H₄³⁺ as a kite, lowest π state: a lower bound from the local energy, built term by term

An electron moves around these fixed nuclei, with positions (x, y, z) in bohr:
  1: charge 1 at (4.2, 0, 0)
  2: charge 1 at (−3, 0, 0)
  3: charge 1 at (−0.6, 2.4, 0)
  4: charge 1 at (−0.6, −2.4, 0)
E is the lowest level that is odd in z. In atomic units, without the constant repulsion between the nuclei, H = −∇²/2 + V, where V is the sum over the nuclei of −(charge)/(distance from the nucleus). The lowest such state is χ = z times a positive function, as it has no nodes beyond those that its symmetry forces. Since ∇²χ = 0, ∇²(χf) = χΔf, where Δf = ∇²f + 2∇χ·∇f/χ.
A variational calculation with many Gaussians gives E ≈ −0.7868 (computed). The task is to prove a lower bound without a basis set.

Terms that are alike share a coefficient, and are written as sums:
  Σ is over all the nuclei
  Σ_A is over nucleus 1
  Σ_B is over nucleus 2
  Σ_C is over nuclei 3 and 4
  Σ_K is over the pairs (2, 3) and (2, 4), 3.4 apart
  Σ_M is over the pairs (1, 3) and (1, 4), 5.4 apart
  Σ_N is over the pair (1, 2), 7.2 apart
  Σ_T is over the triple (2, 3, 4)
Inside a sum, a, b and d are the electron's distances from the first, second and third nucleus. So |∇a| = 1 and Δa = 4/a, and c = ∇a·∇b is the cosine of the angle between the directions to the two nuclei. Also r² = x² + y² + z².

The local energy of φ = χ exp(−S) is
  W = Hφ/φ = V + ΔS/2 − |∇S|²/2.
For any state ψ of this symmetry, integration by parts gives ⟨ψ|H − W|ψ⟩ = ∫|∇ψ − ψ∇φ/φ|²/2 ≥ 0, so E ≥ inf W (Barta's inequality). Here S must be finite inside the region. It may have cusps, but no kink across a surface, which would add a delta function to W. W is concave in the coefficients of S, so optimizing them is a convex problem with one constraint for each configuration, and only a few constraints are active. Adding a multiple of f to S changes W at the rate Δf/2 − ∇S·∇f. It can raise the best bound by at most its coefficient times the sum of these rates, weighted by the active constraints' Lagrange multipliers. Limits are for ε → 0⁺. Where W diverges, the constraint is that its leading coefficient is not negative, and the rates are those of that coefficient. The rates use the printed coefficients. Multipliers and optimized values are only computed. The multipliers add up to 1, apart from those where W diverges, and negligible ones are left out. “Proved” means that W ≥ the bound was verified for all configurations by interval arithmetic on boxes, with 1/r as a coordinate far away, and with each pole bounded through its coefficient. Proved bounds are rounded down, and the gaps and their percentages come from the bounds and E as printed.

Start with S = α Σ_A(a) + β Σ_B(a) + γ Σ_C(a), a product of orbitals on all the nuclei. W's poles at the nuclei must not be negative, so α ≥ 1/2, β ≥ 1/2 and γ ≥ 1/2. But far away all the ∇a are parallel, so |∇S|² tends to at least 4, and the best bound is only −2. S needs each cusp only near its own nucleus.

Each new term comes from a scan of simple ones, with additive constants sized from the variational calculation. Every candidate in turn is added, with all the coefficients roughly optimized, and one is picked by how close its bound comes to the computed E, with a penalty for a long formula. The other candidates shown are sampled afterwards, favouring those that gain, but leaving out any that beat it or nearly tie. Pairs of the candidates shown are tried too, though some may be skipped. A pair is kept only if it looks clearly better than those tried that include the term picked and have no tiny coefficient. The search also tries dropping a term that it added earlier, or changing any additive constant in it. These tries are reported only when they are adopted.

Round 1. About 250 candidates are tried for a term δf, including these:
  f = ln(Σ(exp(−0.5a))), for which, with m for the sum, ∇m = Σ((−0.5 exp(−0.5a))∇a), Δm = Σ((0.25 − 2/a) exp(−0.5a)) and Δf = Δm/m − |∇m|²/m².
  f = x/(2 + r²)², Δf = 24r²x/(2 + r²)⁴ − 28x/(2 + r²)³.
  f = Σ_N(ln(a² + b²)), Δf = Σ_N(20/(a² + b²) − 4a²/(a² + b²)² − 4b²/(a² + b²)² − 8abc/(a² + b²)²).
  f = x/(20 + r²)², Δf = 24r²x/(20 + r²)⁴ − 28x/(20 + r²)³.
  f = Σ_M(b/(3 + a)), Δf = Σ_M(4/(b(3 + a)) − 4b/(a(3 + a)²) − 2c/(3 + a)² + 2b/(3 + a)³).
  f = Σ_C(√(20 + a²)), Δf = Σ_C(5/√(20 + a²) − a²/((20 + a²)√(20 + a²))).
With all the coefficients optimized again:
  f | best δ | bound
  ln(Σ(exp(−0.5a))) | −1.0 | −0.805
  x/(2 + r²)² | no gain (meaning under about 1% of what is left to gain)
  Σ_N(ln(a² + b²)) | no gain
  x/(20 + r²)² | no gain
  Σ_M(b/(3 + a)) | −1.5 | −1.532
  Σ_C(√(20 + a²)) | −1.6 | −0.934
Keep ln(Σ(exp(−0.5a))), so that S = α Σ_A(a) + β Σ_B(a) + γ Σ_C(a) + δ ln(Σ(exp(−0.5a))).
With δ = −1.04, γ = 0.15, β = 0.166 and α = 0.07, E ≥ −0.8053 is proved, which leaves a gap of 0.019 to the computed E.
At the optimum, the active constraints are:
  (1) (−0.6, 0, 2.4), 3.4 from nuclei 2, 3 and 4: multiplier 0.74
  (2) (−0.4, 3.8, 0), 1.4 from nucleus 3: multiplier 0.14
  (3) (−4.3, 0, 0), 1.3 from nucleus 2: multiplier 0.12

Round 2. About 210 candidates are tried for a term ηf, including these:
  f = Σ_N((a − b)²), Δf = Σ_N(20 − 8a/b − 8b/a − 4c).
  f = Σ_C(√(20 + a²)).
  f = Σ_T(ln(a + b + d)).
  f = Σ_N(ab/(a + b)), Δf = Σ_N(4a/(b(a + b)) + 4b/(a(a + b)) + 2c/(a + b) − 2a(3 + c)/(a + b)² − 2b(3 + c)/(a + b)² + 4ab(1 + c)/(a + b)³).
With all the coefficients optimized again:
  f | rates at (1), (2), (3) | weighted sum | best η | bound
  Σ_N((a − b)²) | 3.2, 2.5, −19 | 0.44 | 0.0012 | −0.8047
  Σ_C(√(20 + a²)) | 0.22, −0.28, −0.44 | 0.071 | 0.16 | −0.7975
  Σ_T(ln(a + b + d)) | −0.0070, −0.082, −0.054 | −0.023 | −0.25 | −0.7997
  Σ_N(ab/(a + b)) | −0.052, −0.22, 0.35 | −0.027 | −0.080 | −0.8037
Keep Σ_C(√(20 + a²)), so that S = α Σ_A(a) + β Σ_B(a) + γ Σ_C(a) + δ ln(Σ(exp(−0.5a))) + η Σ_C(√(20 + a²)).
With η = 0.16, δ = −1.18, γ = 0.061, β = 0.11 and α = 0.029, E ≥ −0.7978 is proved, which leaves a gap of 0.011.
At the optimum, the active constraints are:
  (1) (0.1, 0, 1.7), 3.0 from nuclei 3 and 4: multiplier 0.625
  (2) (−5.1, 0, 0), 2.1 from nucleus 2: multiplier 0.35
  (3) (6.7, 0, 0), 2.5 from nucleus 1: multiplier 0.02
  (4) (−0.6, 2.6, 0), 0.20 from nucleus 3: multiplier 0.005

Round 3. About 200 candidates are tried for a term ζf, including these:
  f = Σ_K((a − b)⁴), Δf = Σ_K(16(a − b)³/a − 16(a − b)³/b + 24(1 − c)(a − b)²).
  f = Σ_K(ab/(a + b)), Δf = Σ_K(4a/(b(a + b)) + 4b/(a(a + b)) + 2c/(a + b) − 2a(3 + c)/(a + b)² − 2b(3 + c)/(a + b)² + 4ab(1 + c)/(a + b)³).
  f = Σ_C(ln(2 + a²)), Δf = Σ_C(10/(2 + a²) − 4a²/(2 + a²)²).
  f = ln(2 Σ_A(exp(−a)) + Σ_B(exp(−a)) + Σ_C(exp(−a))).
  f = Σ_K(b/(10 + a)), Δf = Σ_K(4/(b(10 + a)) − 4b/(a(10 + a)²) − 2c/(10 + a)² + 2b/(10 + a)³).
With all the coefficients optimized again:
  f | rates at (1), (2), (3), (4) | weighted sum | best ζ | bound
  Σ_K((a − b)⁴) | 3.1, −69, −2.3, −1300 | −29 | −0.00011 | −0.7950
  Σ_K(ab/(a + b)) | 0.124, −0.225, −0.846, 7.78 | 0.021 | no gain
  Σ_C(ln(2 + a²)) | 0.21, −0.44, −0.43, 2.0 | −0.021 | −0.021 | −0.7974
  ln(2 Σ_A(exp(−a)) + Σ_B(exp(−a)) + Σ_C(exp(−a))) | 0.065, 0.13, 0.31, −8.6 | 0.049 | 0.11 | −0.7934
  Σ_K(b/(10 + a)) | 0.039, −0.086, −0.047, 0.63 | −0.0035 | −0.15 | −0.7970
Keep ln(2 Σ_A(exp(−a)) + Σ_B(exp(−a)) + Σ_C(exp(−a))), so that S = α Σ_A(a) + β Σ_B(a) + γ Σ_C(a) + δ ln(Σ(exp(−0.5a))) + η Σ_C(√(20 + a²)) + ζ ln(2 Σ_A(exp(−a)) + Σ_B(exp(−a)) + Σ_C(exp(−a))).
With ζ = 0.11, η = 0.17, δ = −1.55, γ = 0.04, β = 0.08 and α = 0.0075, E ≥ −0.7936 is proved, which leaves a gap of 0.0068.
At the optimum, the active constraints are:
  (1) (0.1, 0.9, 1.5), 2.2 from nucleus 3: multiplier 0.56
  (2) (−5, 0, 0), 2.0 from nucleus 2: multiplier 0.32
  (3) (1.5, 0, 4.3), 5.1 from nucleus 1: multiplier 0.09
  (4) (−2.7, 0, 2.2), 2.2 from nucleus 2: multiplier 0.03

Round 4. About 200 candidates are tried for a term κf, including these:
  f = Σ_M(b/(10 + a)), Δf = Σ_M(4/(b(10 + a)) − 4b/(a(10 + a)²) − 2c/(10 + a)² + 2b/(10 + a)³).
  f = Σ_T(abd/(a + b + d)²).
  f = Σ_B(ln(2 + a²)), Δf = Σ_B(10/(2 + a²) − 4a²/(2 + a²)²).
  f = Σ_N((a − b)⁴), Δf = Σ_N(16(a − b)³/a − 16(a − b)³/b + 24(1 − c)(a − b)²).
  f = Σ_N(ab/(a + b)).
  f = Σ_B(ln(20 + a²)), Δf = Σ_B(10/(20 + a²) − 4a²/(20 + a²)²).
One more from the sample is left out, because its weighted sum of rates is unreliable.
With all the coefficients optimized again:
  f | rates at (1), (2), (3), (4) | weighted sum | best κ | bound
  Σ_M(b/(10 + a)) | 0.037, −0.033, −0.053, −0.0064 | 0.0052 | 0.26 | −0.7921
  Σ_T(abd/(a + b + d)²) | 0.016, −0.026, −0.057, −0.0086 | −0.0047 | −0.099 | −0.7932
  Σ_B(ln(2 + a²)) | −0.013, −0.068, −0.18, 0.063 | −0.043 | −0.048 | −0.7923
  Σ_N((a − b)⁴) | 17, −1200, 11, 22 | −370 | −0.0000044 | −0.7919
  Σ_N(ab/(a + b)) | 0.026, −0.075, −0.19, 0.038 | −0.025 | −0.15 | −0.7912
  Σ_B(ln(20 + a²)) | 0.023, 0.025, −0.11, 0.059 | 0.013 | 0.14 | −0.7921
Keep Σ_N(ab/(a + b)), so that S = α Σ_A(a) + β Σ_B(a) + γ Σ_C(a) + δ ln(Σ(exp(−0.5a))) + η Σ_C(√(20 + a²)) + ζ ln(2 Σ_A(exp(−a)) + Σ_B(exp(−a)) + Σ_C(exp(−a))) + κ Σ_N(ab/(a + b)).
With κ = −0.15, ζ = 0.1, η = 0.13, δ = −1.58, γ = 0.008, β = 0.19 and α = 0.081, E ≥ −0.7915 is proved, which leaves a gap of 0.0047.

So far, S = 0.081 Σ_A(a) + 0.19 Σ_B(a) + 0.008 Σ_C(a) − 1.58 ln(Σ(exp(−0.5a))) + 0.13 Σ_C(√(20 + a²)) + 0.1 ln(2 Σ_A(exp(−a)) + Σ_B(exp(−a)) + Σ_C(exp(−a))) − 0.15 Σ_N(ab/(a + b))
gives E ≥ −0.7915. The gap is 0.60% of the binding energy, −E.

The search went further. Those steps are left out, as each gained little or was not proved, but they did lead to a better bound. The best one proved is E ≥ −0.7905, which leaves a gap of 0.0037, and comes from
  S = 0.1013 Σ_A(a) + 0.208 Σ_B(a) + 0.02 Σ_C(a) − 1.356 ln(Σ(exp(−0.5a))) + 0.11 Σ_C(√(20 + a²)) + 0.1 ln(2 Σ_A(exp(−a)) + Σ_B(exp(−a)) + Σ_C(exp(−a))) − 0.14 Σ_N(ab/(a + b)) − 0.2 ln(0.5 Σ_A(exp(−0.5a)) + Σ_B(exp(−0.5a)) + Σ_C(exp(−0.5a))) − 0.14 Σ_N(ln(a + b)).